A conformal image of the disc, of degree 7

The region is the image of |z| < 1 under f = z + z²/2 + z³/6 + z⁴/16 + z⁵/20 + z⁶/24 + z⁷/28. Bound the lowest eigenvalue λ of the continuum −∇² with a hard wall.

Bounds are rounded outwards (lower ones down, upper ones up). Gaps and percentages come from the printed bounds.

Here f′ = 1 + z + z²/2 + z³/4 + z⁴/4 + z⁵/4 + z⁶/4. As (1 − z)f′ = 1 − z²/2 − z³/4 − z⁷/4 has a positive real part, f is close-to-convex and so one-to-one (Kaplan). Pulled back to the disc, with z = r exp(iθ), the problem is −∇²ψ = λ|f′|²ψ. The area is π(1 + 1/2 + 1/12 + 1/64 + 1/80 + 1/96 + 1/112) ≤ 1.63081π, so with j = 2.4048255…, Faber–Krahn gives λ ≥ j²/1.63081 ≥ 3.546. The trial state 1 − r² gives λ ≤ 1/(1/6 + 1/24 + 1/240 + 1/1920 + 1/3360 + 1/5376 + 1/8064) ≤ 4.682. The torsion function solves −∇²w₁ = |f′|² term by term:

source | term of w₁ | ∫source×w₁/π
1 | (1 − r²)/4 | 89/512
r² | (1 − r⁴)/16 | 0.060211
r⁴/4 | (1 − r⁶)/144 | 0.007703
r⁶/16 | (1 − r⁸)/1024 | 0.001174
r⁸/16 | (1 − r¹⁰)/1600 | 0.000791
r¹⁰/16 | (1 − r¹²)/2304 | 0.000570
r¹²/16 | (1 − r¹⁴)/3136 | 0.000430
2r × cos θ | (r − r³)/4 × cos θ | 421/7680
r³ × cos θ | (r − r⁵)/24 × cos θ | 0.013968
r⁵/4 × cos θ | (r − r⁷)/192 × cos θ | 0.002123
r⁷/8 × cos θ | (r − r⁹)/640 × cos θ | 0.000714
r⁹/8 × cos θ | (r − r¹¹)/960 × cos θ | 0.000514
r¹¹/8 × cos θ | (r − r¹³)/1344 × cos θ | 0.000388
r² × cos 2θ | (r² − r⁴)/12 × cos 2θ | 13/2560
r⁴/2 × cos 2θ | (r² − r⁶)/64 × cos 2θ | 0.001550
r⁶/4 × cos 2θ | (r² − r⁸)/240 × cos 2θ | 0.000524
r⁸/8 × cos 2θ | (r² − r¹⁰)/768 × cos 2θ | 0.000189
r¹⁰/8 × cos 2θ | (r² − r¹²)/1120 × cos 2θ | 0.000143
r³/2 × cos 3θ | (r³ − r⁵)/32 × cos 3θ | 0.000779
r⁵/2 × cos 3θ | (r³ − r⁷)/80 × cos 3θ | 0.000529
r⁷/4 × cos 3θ | (r³ − r⁹)/288 × cos 3θ | 0.000192
r⁹/8 × cos 3θ | (r³ − r¹¹)/896 × cos 3θ | 0.000073
r⁴/2 × cos 4θ | (r⁴ − r⁶)/40 × cos 4θ | 0.000413
r⁶/2 × cos 4θ | (r⁴ − r⁸)/96 × cos 4θ | 0.000299
r⁸/4 × cos 4θ | (r⁴ − r¹⁰)/336 × cos 4θ | 0.000113
r⁵/2 × cos 5θ | (r⁵ − r⁷)/48 × cos 5θ | 1/4608
r⁷/2 × cos 5θ | (r⁵ − r⁹)/112 × cos 5θ | 0.000164
r⁶/2 × cos 6θ | (r⁶ − r⁸)/56 × cos 6θ | 0.000080

The last column adds up to m₁ ≤ 0.32758. The disc with the same torsional rigidity πm₁ has a lower level (Kohler-Jobin), so λ ≥ j²/√(8m₁) ≥ 3.5724. Iterate −∇²wₙ₊₁ = |f′|²wₙ exactly, with mₙ = ∫|f′|²wₙ/π and m₀ = area/π. Then wₙ has the energy m₂ₙ₋₁/m₂ₙ, an upper bound, and the variance m₂ₙ₋₂/m₂ₙ − (m₂ₙ₋₁/m₂ₙ)². From below, Payne–Rayner's (∫ψ)² ≥ (4π/λ)∫ψ² gives λ²ⁿ⁺¹ ≥ 4/m₂ₙ, and Temple can use λ₂ ≥ 7.09, twice Faber–Krahn's bound (Krahn–Szegő).

n | m₂ₙ₋₁ | m₂ₙ | variance | Payne–Rayner | Temple | upper | Temple's gap/upper | time so far
1 | 0.3275722 | 0.08797667 | 4.673 | 3.5691 | 2.335 | 3.724 | 37% | 4 ms
2 | 0.02438409 | 0.006793226 | 0.066 | 3.5809 | 3.570 | 3.5895 | 0.54% | 30 ms
3 | 0.001894308 | 0.0005283252 | 0.00226 | 3.5823 | 3.58485 | 3.58550 | 0.018% | 0.1 s

The best mixtures of the first two, three and four iterates put λ in [3.5769, 3.5860], [3.585325, 3.585348] and [3.585346, 3.585347]. Against the last upper bound, Faber–Krahn is 1.1% too low, and Kohler-Jobin 0.36%.